Four bosons in a double well, in one dimension

Four bosons (ħ = m = 1) move in the continuum on the whole line, in the potential v(x) = −5/cosh²(x + 1.5) − 5.5/cosh²(x − 1.5). They have the softened dipolar repulsion w(r) = 1/(r² + 1)^(3/2). E is the lowest level, and E′ the second level.

Bounds, including those on v, orbital energies and Onsager's cost, are rounded outwards (lower ones down, upper ones up). Gaps and the percentage recovered come from the printed numbers.

Cutting the line at ±6 with Neumann conditions can only lower E, and v ≥ −0.003 outside. With one, two, three or four particles out there, their repulsion dropped and the rest bounded as below, the energy is at least −11.272 − 0.003 = −11.275, −7.854 − 2 × 0.003 = −7.860, −4.153 − 3 × 0.003 = −4.162 or −4 × 0.003 = −0.012. So a lower bound for |x| < 6 holds on the whole line, up to −11.275.

Inside the cuts, orbitals 1 to 5 have energies of at least −4.153, −3.738, −2.019, −1.469, −0.506. Dropping w gives E ≥ −4 × 4.153 = −16.612.

Onsager: w is positive definite, so the four particles with countercharges 1.3 and 1.8 at −1.5 and 1.5 have energy ≥ 0, self-terms included. In place of their repulsion, v gains 1.3w(|x + 1.5|) + 1.8w(|x − 1.5|), at a cost of ½(4 + 1.3² + 1.8²)w(0) + 2.34w(3) ≤ 4.539. The new levels inside the cuts give E ≥ −4 × 2.717 − 4.539 = −15.407, recovering 51% of w's effect (about 2.36).

A preliminary trial state gives E ≤ −14.25. Bazley's inequality w ≥ P[P(w + c)⁻¹P]⁻¹P − c holds for any projection P and shift c > 0. If P keeps the orbital products with energy under the cutoff −14.25 + 6c, all others stay at or above −14.25, and a finite matrix gives the bound. Projected singly, the pairs in the orbitals (1,1,1,1), even or odd under exchange, would trade means for harmonic means:
pair | number | ⟨w⟩ | 1/⟨1/(w + 0.2)⟩ − 0.2
(1,1) even | 6 | 0.699 | 0.590
First order is about −16.612 + 6 × 0.699 ≈ −12.418. The cutoff −13.05 keeps twelve states and gives −14.430. The best trial state's main configurations in the first eight orbitals have these uncertified weights.
orbitals | energy | in that matrix's lowest state | in the best trial state
(1,1,2,2) | −2 × 4.153 − 2 × 3.738 = −15.782 | 0.7406 | 0.7634
(1,1,1,2) | −3 × 4.153 − 3.738 = −16.197 | 0.2467 | 0.2178
(1,2,2,2) | −4.153 − 3 × 3.738 = −15.367 | 0.0063 | 0.0059
(1,1,1,1) | −4 × 4.153 = −16.612 | 0.0053 | 0.0041
(1,1,2,5) | −2 × 4.153 − 3.738 − 0.506 = −12.550 | left out | 0.0031
(1,2,3,3) | −4.153 − 3.738 − 2 × 2.019 = −11.929 | left out | 0.0005
(1,2,2,5) | −4.153 − 2 × 3.738 − 0.506 = −12.135 | left out | 0.0005
all others | – | 0.0011 | 0.0047

Rayleigh–Ritz with walls at ±6 gives upper bounds, and gaps are relative to w's effect, 2.36.
c | cutoff | Neumann states | lower | upper | gap | time
0.2 | −13.05 | 12 | −14.43 | −14.22 | 8.9% | 30 ms
0.5 | −11.25 | 33 | −14.316 | −14.247 | 2.9% | 40 ms
1 | −8.25 | 110 | −14.271 | −14.254 | 0.72% | 50 ms
2 | −2.25 | 705 | −14.2590 | −14.2569 | 0.089% | 0.22 s
So −14.2590 ≤ E ≤ −14.2569. The trial state has ⟨Σw⟩ ≈ 1.58 and largest natural occupations 2.925, 1.068, 0.004, 0.002, with 1.90 and 2.10 particles nearest to x = −1.5 and 1.5.

The same method encloses the other states.
state | bound without w (inside the cuts) | main orbitals and weight | lower | upper | minus E
second level | −16.197 | (1,1,1,2), 73% | −13.9757 | −13.9731 | [0.2812, 0.2859]
third level | −15.782 | (1,2,2,2), 95% | −13.2228 | −13.2204 | [1.0341, 1.0386]

Other repulsions give:
w | E | E′ − E
0.1/(r² + 1)^(3/2) | [−16.19650, −16.19637] | [0.23090, 0.23111]
0.25/(r² + 1)^(3/2) | [−15.67859, −15.67822] | [0.14791, 0.14882]
0.5/(r² + 1)^(3/2) | [−15.13156, −15.13065] | [0.17446, 0.17626]
1.5/(r² + 1)^(3/2) | [−13.4942, −13.4866] | [0.5315, 0.5473]